Delsarte–Yudin and Cohn–Woo three-point bounds for 34 particles on the sphere S³ with the logarithmic repulsion −ln r

N = 34 classical particles lie on the unit sphere in ℝ⁴, and r is the chord between two. The energy E sums −ln r over all 561 pairs, and E₀ is its minimum.

Bounds are rounded outwards (lower ones down, upper ones up). The percentages that pairs and triples leave or close come from the printed bounds, and shares of the slack are rounded so that they add up.

With t = x·y = 1 − r²/2, a pair has f(t) = −½ ln(2 − 2t). The zonal polynomials of S³ are P₁ = t, P₂ = (4t² − 1)/3, P₃ = 2t³ − t, P₄ = (16t⁴ − 12t² + 1)/5, P₅ = (16t⁵ − 16t³ + 3t)/3, P₆ = (64t⁶ − 80t⁴ + 24t² − 1)/7, … By the addition theorem, each structure factor S_k = 1 + (1/17) Σ_pairs P_k(t) is a sum of squares. For h = Σ c_k P_k,
E = 578 c₀ − 17 h(1) + Σ_pairs (f − h) + 17 Σ_(k≥1) c_k S_k,
so E₀ ≥ 578 c₀ − 17 h(1) if h ≤ f and c₁, c₂, … ≥ 0.

Where should h touch f? The uniform moments are ⟨t^j⟩ = 0, 1/4, 0, 1/8, 0, 5/64, 0, … If S₁ to S_m vanished, a particle's 33 partners would have Σ t^j = 34⟨t^j⟩ − 1 = −1, 15/2, −1, 13/4, −1, 53/32, −1, … up to j = m. Rule m, the Gauss or Radau quadrature for these sums, puts w partners at each root t of a polynomial. As f's derivatives are nonnegative, its Hermite interpolant there is an h ≤ f. Each has c_k ≥ 0, and proves E₀ ≥ 17 Σ w f. The last column is the rule's own 1 + Σ w P_(m+1)(t), which no real configuration can make negative. All entries are calculated from the unrounded t and w.
m | polynomial | t (w) | f(t) | lower bound | S_(m+1)
1 | 33t + 1 | −1/33 (33) | −0.3615 | −202.9 | −10
2 | (t + 1)(64t − 13) | −1 (6.4), 0.203 (26.6) | −0.6931, −0.2330 | −180.9 | −10
3 | 58t² + 6t − 13 | −0.528 (15.76), 0.425 (17.24) | −0.5585, −0.07029 | −170.23 | −4.7
4 | (t + 1)(78t² − 14t − 13) | −1 (2.15), −0.328 (17.36), 0.508 (13.49) | −0.6931, −0.4885, 0.007800 | −167.72 | −4.1
5 | 20t³ + 6t² − 8t − 1 | −0.746 (6.97), −0.119 (15.37), 0.565 (10.66) | −0.6253, −0.4026, 0.06946 | −166.670 | −0.97
6 | (t + 1)(112t³ + 18t² − 42t − 3) | −1 (0.62), −0.664 (7.84), −0.070 (14.37), 0.574 (10.17) | −0.6931, −0.6013, −0.3805, 0.08003 | −166.565 | 2.3
At m = 7, 32t⁴ + 80t³ + 6t² − 30t − 3 has a root outside (−1, 1). Rule 6 has S₈ = 5.0, S₉ = −1.6, S₁₀ = −0.21, S₁₁ = 0.95, S₁₂ = 1.4. Imposing S_k ≥ 0 up to k = 22 gives −166.5372.

For an explicit h of degree 5, round the nodes to −0.75, −0.75, −0.1, −0.1, 0.55, 0.55 (doubled where h is tangent). Calculated unrounded and shown to 6 decimals, f's divided differences are
order 0: −0.626381, −0.626381, −0.394229, −0.394229, 0.05268, 0.05268
order 1: 0.285714, 0.357158, 0.454545, 0.687552, 1.111111
order 2: 0.109914, 0.149827, 0.358472, 0.651629
order 3: 0.061405, 0.160496, 0.451011
order 4: 0.076225, 0.223473
order 5: 0.113268
h = −0.626381 + 0.285714(t + 0.75) + 0.109914(t + 0.75)² + 0.061405(t + 0.75)²(t + 0.1) + 0.076225(t + 0.75)²(t + 0.1)² + 0.113268(t + 0.75)²(t + 0.1)²(t − 0.55)
= −0.346737 + 0.496748t + 0.234754t² + 0.183907t³ + 0.206483t⁴ + 0.113268t⁵
= −0.262238 + 0.624098 P₁ + 0.292212 P₂ + 0.148587 P₃ + 0.064526 P₄ + 0.021238 P₅.
Here f − h = (t + 0.75)²(t + 0.1)²(t − 0.55)² f⁽⁶⁾(ξ)/720 ≥ 0, h(1) = 0.888423 and E₀ ≥ −166.68.

Could real particles follow rule 6? Call its shells A, B, C, D. The polynomials ℓ_a = Σ ℓ_ak P_k that are 1 on shell a and 0 on the others are −0.0273 − 0.2545 P₁ − 0.2455 P₂ − 1.0182 P₃, 0.3392 − 0.1783 P₁ + 1.5074 P₂ + 2.0249 P₃, 0.3055 − 0.5876 P₁ − 2.2981 P₂ − 1.4049 P₃, 0.3825 + 1.0205 P₁ + 1.0361 P₂ + 0.3982 P₃. Sums of their products would be uniform averages, so a pair in shell c, at t, would carry 34 Σ ℓ_ak ℓ_bk P_k(t)/n_k − ℓ_a(1)δ_bc − ℓ_b(1)δ_ac triangles with the other sides a and b, where n_k = 1, 4, 9, 16 counts harmonics. The table uses the unrounded t and ℓ, and takes each triangle on one of its sides.
ab on c | Gram determinant | count
AA on A | −4 | 0.59
AB on A | −2.77 | −1.41
AC on A | −1.145 | 1.522
AD on A | −0.182 | −1.083
BB on A | −1.766 | 3.513
BC on A | −0.54 | −4.408
BD on A | −0.008 | 10.145
CC on A | −0.02 | 15.995
CD on A | −0.254 | 1.264
DD on A | −1.318 | −0.157
BB on B | −0.911 | −0.785
BC on B | 0.05 | 3.106
BD on B | 0.294 | 4.242
CC on B | 0.542 | 6.643
CD on B | 0.278 | 4.971
DD on B | −0.538 | 0.156
CC on C | 0.985 | 4.711
CD on C | 0.666 | 4.351
DD on C | 0.29 | 3.052
DD on D | 0.39 | 4.745
The count is negative for AB on A, AD on A, BC on A, DD on A and BB on B. The count is positive, although a negative determinant forbids the triangle, for AA on A, AC on A, BB on A, BD on A, CC on A, CD on A and DD on B.

For three distinct particles x, y, z let u = x·y, v = x·z, p = y·z − uv and q = (1 − u²)(1 − v²). The zonal polynomials of the azimuths about x become Q₀ = 1, Q₁ = p, Q₂ = (3p² − q)/2, Q₃ = (5p³ − 3pq)/2, Q₄ = (35p⁴ − 30p²q + 3q²)/8, Q₅ = (63p⁵ − 70p³q + 15pq²)/8, … Averaged over triples, M_k[i, j] = 32⟨u^i v^j Q_k⟩ + ⟨u^(i+j) (1 − u²)^k⟩ is positive semidefinite, by the same addition theorem, and the Gram determinant requires q ≥ p². A semidefinite program adds this up to total degree D, and interval arithmetic verifies its bound.
D | moments | nearest shells t (w) with w > 0.06, uncertified | lower bound | seconds
12 | 101 | …, −0.7 (5.8), −0.3 (5.6), −0.004 (10.6), 0.58 (9.7), 0.62 (0.2) | −166.5361 | 0.7
14 | 146 | …, −0.29 (5.4), −0.03 (9.4), 0.14 (1.4), 0.57 (7.7), 0.61 (2.1) | −166.5233 | 3.3
16 | 203 | …, −0.2 (7.1), 0.04 (7.6), 0.43 (0.5), 0.58 (9), 0.64 (0.5) | −166.5109 | 14

The best of 1000 numerical descents has, numerically, 8 kinds of site, with t from −0.917 to 0.628. Its verified energy gives −166.5109 ≤ E₀ ≤ −166.4601. Random positions average −140.25, so the correlation energy (the amount that the upper bound saves) is 26.21. Pairs alone leave 0.29% of the correlation energy. Triples close 1.4% of that at D = 12, 18.0% at D = 14 and 34.1% at D = 16, leaving 0.19%.

At D = 16 the gain over pairs (uncertified) falls to 22% without M₁, 50% without M₂, 45% without M₃ and 93% without M₅. It stays above 95% without any one of q ≥ p², M₀ and M₄. These tests don't cover the other constraints. S₁ to S₁₀ are 0, 0.00010, 0, 0.00022, 0, 0.014, 3.1, 2.5, 0.46, 0 in the relaxed optimum (where 0 means under 10⁻⁴) and 0, 0.00012, 5.2×10⁻⁵, 0.0011, 0.011, 0.035, 3.5, 1.8, 0.18, 1.1 in the trial. On the trial, the certificate's slack comes from penalized triangles (45%), the S_k (16%), M₂ (9%), M₄ (8%), M₃ (6%) and smaller terms (16%). No pair's slack can exceed the gap, so interval bounds on it show that a ground state has every r ≥ 0.36.